Classical Heisenberg spins on the hexagonal lattice of chains, with J₁ and J₂

The infinite hexagonal lattice of chains consists of the integer points (x, y, z), with metric R² = 3x² + 3xy + 3y² + 2z². Each site has a classical unit vector S in three dimensions, and H = Σ J Sᵢ·Sⱼ, counting each pair once, with couplings labelled by symmetry class.

class | R² | example | pairs per site
1 | 2 | (0,0,0) to (0,0,1) | 1
2 | 3 | (0,0,0) to (1,0,0) | 3

Bound the ground-state energy per site, E₀, for (J₁, J₂) = (5, 2), (−3, 1), (−4, 3) and (2, 1).

The Luttinger–Tisza method relaxes |S| = 1 on every site to ⟨|S|²⟩ = 1 on average. The energy is then a quadratic form in Fourier modes, so E₀ ≥ min λ(k), where λ is Λ = ½ Σ J e^(ik·r), summed over the separations r. Here k·r = ux + vy + wz.
Λ = J₁ cos w + J₂(cos u + cos(u−v) + cos v)

Symmetric points of the zone give:
k₁ = (0°, 0°, 0°): J₁ + 3J₂
k₂ = (180°, 0°, 0°): J₁ − J₂
k₃ = (0°, 0°, 180°): 3J₂ − J₁
k₄ = (120°, −120°, 0°): (2J₁ − 3J₂)/2
k₅ = (180°, 0°, 180°): −J₁ − J₂
k₆ = (−120°, 120°, 180°): (−2J₁ − 3J₂)/2

For (5, 2), in terms of each class's mean C = ⟨Sᵢ·Sⱼ⟩, the energy per site is E = 5C₁ + 6C₂ ≥ −11. A squared sum of the spins a, b, c, … of a cluster is never negative, and averaging it over the cluster's symmetry images constrains these means. Brackets give the classes of its pairs.
On the equilateral triangle a (0,0,0), b (1,0,0), c (0,1,0) [all pairs in class 2], ⟨|a + b + c|²⟩ = 3 + 6C₂, so L₁ = 1 + 2C₂ ≥ 0. So E + 8 = 3L₁ + 5(1 + C₁) ≥ 0.
In floating point, λ = 11, 3, 1, 2, −7, −8 at the symmetric points. The least found is −8, at k₆.
Coplanar spins at azimuth k·r on the site at r, with k = (−120°, 120°, 180°), all at polar angle 90° (as whenever none is given), have C = (−1, −1/2) and E = −8. So E₀ = −8. Relative to the size of the upper bound, the gaps were 38% (bonds) and 0 (squares). The lower bound used only ⟨|S|²⟩ = 1, so it holds for every mode. The uniform mode has eigenvalue 11, so at magnetization M, E ≥ −8 + 19M², and a field h ≥ 38, which adds −hM, saturates the spins.

For (−3, 1), E = −3C₁ + 3C₂ ≥ −6. Better, E + 9/2 = (3/2)L₁ + 3(1 − C₁) ≥ 0.
Here λ = 0, −4, 6, −9/2, 2, 3/2 at the symmetric points. The least found is −9/2, at k₄.
Coplanar spins with k = (120°, −120°, 0°) have C = (1, −1/2) and E = −9/2. So E₀ = −9/2. The gaps were 33% (bonds) and 0 (squares).

For (−4, 3), E = −4C₁ + 9C₂ ≥ −13. Better, E + 17/2 = (9/2)L₁ + 4(1 − C₁) ≥ 0.
Here λ = 5, −7, 13, −17/2, 1, −1/2 at the symmetric points. The least found is −17/2, at k₄.
Coplanar spins with k = (120°, −120°, 0°) have C = (1, −1/2) and E = −17/2. So E₀ = −17/2. The gaps were 53% (bonds) and 0 (squares).

For (2, 1), E = 2C₁ + 3C₂ ≥ −5. Better, E + 7/2 = (3/2)L₁ + 2(1 + C₁) ≥ 0.
Here λ = 5, 1, 1, 1/2, −3, −7/2 at the symmetric points. The least found is −7/2, at k₆.
Coplanar spins with k = (−120°, 120°, 180°) have C = (−1, −1/2) and E = −7/2. So E₀ = −7/2. The gaps were 43% (bonds) and 0 (squares).